Contact forces on a line: energy bounds for AABB and AAABB with masses 2 : 3

Particles on a continuous line, at zero total momentum, have H = Σpᵢ²/2mᵢ − Σgᵢⱼ δ(xᵢ − xⱼ), with ħ = 1, masses m_A = 2 and m_B = 3, and couplings g_AA = 1, g_AB = 4 and g_BB = 1. Like particles are bosons. Bound the bottom E of the spectrum of AABB and AAABB, and test its stability.

Bounds given as decimals are rounded outwards (lower ones down, upper ones up), and decimal values of ε down. Percentages come from the printed numbers.

Pairs. If the kinetic energy is shared out as Σaᵢⱼpᵢⱼ², with pᵢⱼ conjugate to xᵢ − xⱼ, each attractive pair contributes at least −g²/4a. With μ the reduced mass, the naive a = 1/[2μ(N − 1)], for N particles, drops the pairs' overall motion, and Hall and Post's a = (mᵢ + mⱼ)/(2μΣm) does not. Their optimized version also mixes spectators' momenta into each pᵢⱼ (particles are numbered alphabetically). Percentages are gaps to the best upper bound, relative to its size.
For AABB, the attractive pairs AA, AB and BB get a = (1/6, 5/36, 1/9) and E ≥ −3/2 + 4 × (−144/5) − 9/4 = −2379/20 (109%), or a = (1/5, 5/24, 1/5) and E ≥ −5/4 + 4 × (−96/5) − 5/4 = −793/10 (39%). With p₁₂ = (p₁ − p₂)/2, p₁₃ = (p₁ − p₃)/2 − (1/8)p₂ and p₃₄ = (p₃ − p₄)/2, the shares can be a = (0.07482, 0.2721, 0.06122), rounded down, and E ≥ −66.23 (16%).
For AAABB, the attractive pairs AA, AB and BB get a = (1/8, 5/48, 1/12) and E ≥ 3 × (−2) + 6 × (−192/5) − 3 = −1197/5 (145%), or a = (1/6, 25/144, 1/6) and E ≥ 3 × (−3/2) + 6 × (−576/25) − 3/2 = −3606/25 (47%). With p₁₂ = (p₁ − p₂)/2, p₁₄ = (p₁ − p₄)/2 − (2/13)(p₂ + p₃) − (3/52)p₅ and p₄₅ = (p₄ − p₅)/2, the shares can be a = (0.064081, 0.23617, 0.056103), rounded down, and E ≥ −117.79 (20%).

Orderings. Cut space into the orderings of the particles, and split each contact's g into shares y and y′ for the two orderings that meet there. In one ordering, give the particles numbers u that step up by y from left to right. Completing the squares |∂ᵢΨ + 2mᵢuᵢΨ|², with Σmu shifted to 0, absorbs those shares and leaves the energy ε = −2[Σmu² − (Σmu)²/Σm], so E ≥ min ε. One choice is y = g/2. Another is Barta's, 2mᵢuᵢ = −∂ᵢ ln ψ for ψ = exp(−Σκᵢⱼ|xᵢ − xⱼ|) with κ = μg, and then ε is ψ's local energy. Mirror images are counted together.
For AABB, κ = 1 (AA), 24/5 (AB) and 3/2 (BB).
ordering | ε for y = g/2 | 2mu from ψ | its ε
AABB | −125/4 | −53/5, −43/5, 81/10, 111/10 | −1561/20
ABAB | −496/5 | −53/5, −3/2, 1, 111/10 | −197/4
ABBA | −165/4 | −53/5, −3/2, 3/2, 53/5 | −56.93
BAAB | −245/4 | −111/10, −1, 1, 111/10 | −41.57
Halving is limited by ABAB, where u = (0, 2, 4, 6) and E ≥ −2[152 − 32²/10] = −496/5 (74%). Barta's choice is limited by AABB, and gives E ≥ −1561/20 (37%).
For AAABB, κ = 1 (AA), 24/5 (AB) and 3/2 (BB).
ordering | ε for y = g/2 | 2mu from ψ | its ε
AAABB | −385/8 | −58/5, −48/5, −38/5, 129/10, 159/10 | −140.99
AABAB | −869/6 | −58/5, −48/5, 33/10, 2, 159/10 | −101.63
AABBA | −1595/24 | −58/5, −48/5, 33/10, 63/10, 58/5 | −395/4
ABAAB | −2915/24 | −58/5, −63/10, 0, 2, 159/10 | −83.39
ABABA | −176 | −58/5, −63/10, 0, 63/10, 58/5 | −80.51
BAAAB | −77 | −159/10, −2, 0, 2, 159/10 | −86.27
Halving is limited by ABABA, where u = (0, 2, 4, 6, 8) and E ≥ −2[280 − 48²/12] = −176 (80%). Barta's choice is limited by AAABB, and gives E ≥ −140.99 (44%).

Best shares. Maximizing min ε, with y + y′ ≥ g at each contact, is a convex problem, whose solution is rounded here. The last column compares its multipliers with the orderings' probabilities in the best one-term trial state, each rounded so that they add up to 1. For AABB:
ordering | y | ε | probability
AABB | 0.5, 2.92, 0.5 | −57.40 | 0.305 / 0.264
ABAB | 2.07, 1.08, 1.59 | −57.31 | 0.349 / 0.365
ABBA | 2.41, 0.5, 2.41 | −57.36 | 0.203 / 0.219
BAAB | 1.93, 0.5, 1.93 | −57.53 | 0.143 / 0.152
So E ≥ −57.53, and with six decimals in y, E ≥ −57.38 (0.77%, 0.06 s).
For AAABB:
ordering | y | ε | probability
AAABB | 0.5, 0.5, 3.24, 0.5 | −98.28 | 0.160 / 0.133
AABAB | 0.5, 2.4, 0.76, 1.81 | −98.31 | 0.196 / 0.189
AABBA | 0.5, 2.75, 0.5, 2.19 | −98.58 | 0.253 / 0.252
ABAAB | 1.67, 1.6, 0.5, 2.1 | −98.62 | 0.193 / 0.209
ABABA | 1.9, 1.25, 1.25, 1.9 | −98.13 | 0.129 / 0.139
BAAAB | 2.33, 0.5, 0.5, 2.33 | −98.11 | 0.069 / 0.078
So E ≥ −98.62, and with six decimals in y, E ≥ −98.40 (0.59%, 0.03 s).

Upper bounds. The state exp(−Σ c × gap between neighbours) is continuous if each rate c depends only on the two groups that the gap separates, and an ordering then has weight Π1/c, as does its mirror image.
For AABB, ψ has c = 53/5 (A|ABB), 111/10 (B|AAB), 96/5 (AA|BB) and 121/10 (AB|AB), and the weighted mean of its unrounded ε gives E ≤ −56.28. Rates (10, 12, 18, 13) give −56.61, and a sum of six such terms gives −56.94 (0.9 s).
For AAABB, ψ has c = 58/5 (A|AABB), 159/10 (B|AAAB), 106/5 (AA|ABB), 179/10 (AB|AAB) and 144/5 (BB|AAA), and the weighted mean of its unrounded ε gives E ≤ −97.04. Rates (12, 16, 21, 19, 27) give −97.59, and a sum of six such terms gives −97.82 (3.3 s).

Result. The same method bounds the fragments, whose energies are the break-up thresholds. For AABB, −57.38 ≤ E ≤ −56.94. The thresholds obey E(ABB) ≥ −24.59, E(AAB) ≥ −22.93, E(AB) + E(AB) ≥ −19.20 and E(BB) + E(AA) ≥ −1.25, so AABB is stable by at least 32. For AAABB, −98.40 ≤ E ≤ −97.82. The thresholds obey E(AABB) ≥ −57.38, E(AAAB) ≥ −40.36, E(AAB) + E(AB) ≥ −32.53 and E(ABB) + E(AA) ≥ −25.09, and the rest are no lower than the last, so AAABB is stable by at least 40.